Temple and Schur bounds for Fe₄V as a sulfide-bridged cubane with a dangling site

Sites 1, 3, 4 are Fe²⁺ (s = 2); site 2 is V³⁺ (s = 1); site 5 is Fe³⁺ (s = 5/2). H = Σ J Sᵢ·Sⱼ over 7 bonds (model values, cm⁻¹):
J = 150 on 4–5
J = 100 on 1–2, 1–4, 2–3, 2–4, 3–4
J = 70 on 1–3
Bound E(S), the lowest energy of total spin S, and find the ground state's spin.

Bounds are rounded outwards (lower ones down, upper ones up), and the squared elements w and the terms of Schur's sum are rounded up. Errors and differences come from the printed numbers.

With S(…) summing spins, H is H₀ = 70 S₁·S₃ + 100 S(1,3)·S₂ + 100 S(1,2,3,5)·S₄ plus V = 50 S₄·S₅. If S(1,3), S(1,2,3) and S(1,2,3,5) have spins a, b and c, H₀ has Kambe's levels ε = −15 a(a+1) + 50 b(b+1) − 50 c(c+1) + 50 S(S+1) − 820. Also 50 S₄·S₅ ≥ −50×2×(5/2 + 1) = −350.

By Weyl, a sector's nth level is at least its nth ε − 350; ρ is this bound for n = 2. Its first Kambe state has ⟨H⟩ = η ≥ E, where each bond of V adds J × projection factors × the dot product of the groups it joins. V's squared elements w to other states follow from 6j symbols, and only nonzero ones are listed. Temple gives E ≥ η − Σw/(ρ − η) if η < ρ. The Schur complement gives E ≥ L if L < ρ and Σ w/(ε − 350 − L) ≤ η − L.

S = 7/2, 51 multiplets: (a, b, c) = (4, 3, 11/2) at ε = −1520, (3, 3, 11/2) at −1400, (2, 3, 11/2) at −1310, (3, 2, 9/2) at −1150, …
  η = −1520 + 50×(5/11)×(−13) = −19970/11, between −1815.4546 and −1815.4545, and ρ = −1750.
  To (4, 3, 9/2) at −970: w = 50²×252/121 < 5206.7
  Temple: E ≥ −1815.4546 − 5206.7/65.4545 ≥ −1895.01, worse than Weyl's −1870.
  Schur: L = −1825.75 works, as 5206.7/505.75 ≤ 10.2951 ≤ 10.2954.

S = 5/2, 51 multiplets: (a, b, c) = (3, 2, 9/2) at ε = −1500, (2, 2, 9/2) at −1410, (1, 2, 9/2) at −1350, (4, 3, 9/2) at −1320, …
  η = −1500 + 50×(5/9)×(−11) = −16250/9, between −1805.556 and −1805.555, and ρ = −1760.
  To (3, 2, 7/2) at −1050: w = 50²×125/81 < 3859
  Temple: E ≥ −1805.556 − 3859/45.555 ≥ −1890.27, worse than Weyl's −1850.
  Schur: L = −1814.86 works, as 3859/414.86 ≤ 9.302 ≤ 9.304.

Diagonalization certifies −1823.151 ≤ E(7/2) ≤ −1823.150. Errors from that upper end, relative to η − E ≈ −1815.4545 + 1823.15 = 7.6955, with Schur and Ritz keeping the lowest Kambe states exactly:
  Weyl: ≥ −1870 (609%)
  Temple: ≥ −1895.01 (934%)
  1 to 5 states: ≥ −1825.75 (34%), ≤ −1815.4545 (100%)
  9 to 16 states: ≥ −1823.195 (0.58%), ≤ −1822.99 (2.1%)
Second-order perturbation theory, −1815.4545 − 5206.7/550 ≈ −1824.92, is too low by 23% of η − E.

For other spins Weyl gives E(3/2) ≥ −1760 from (2, 1, 7/2), E(9/2) ≥ −1670 from (4, 4, 13/2), E(1/2) ≥ −1600 from (1, 0, 5/2), and no less for the rest. So S = 7/2 is lowest, by between −1814.86 + 1823.15 = 8.29 and −1805.555 + 1823.151 = 17.596 cm⁻¹.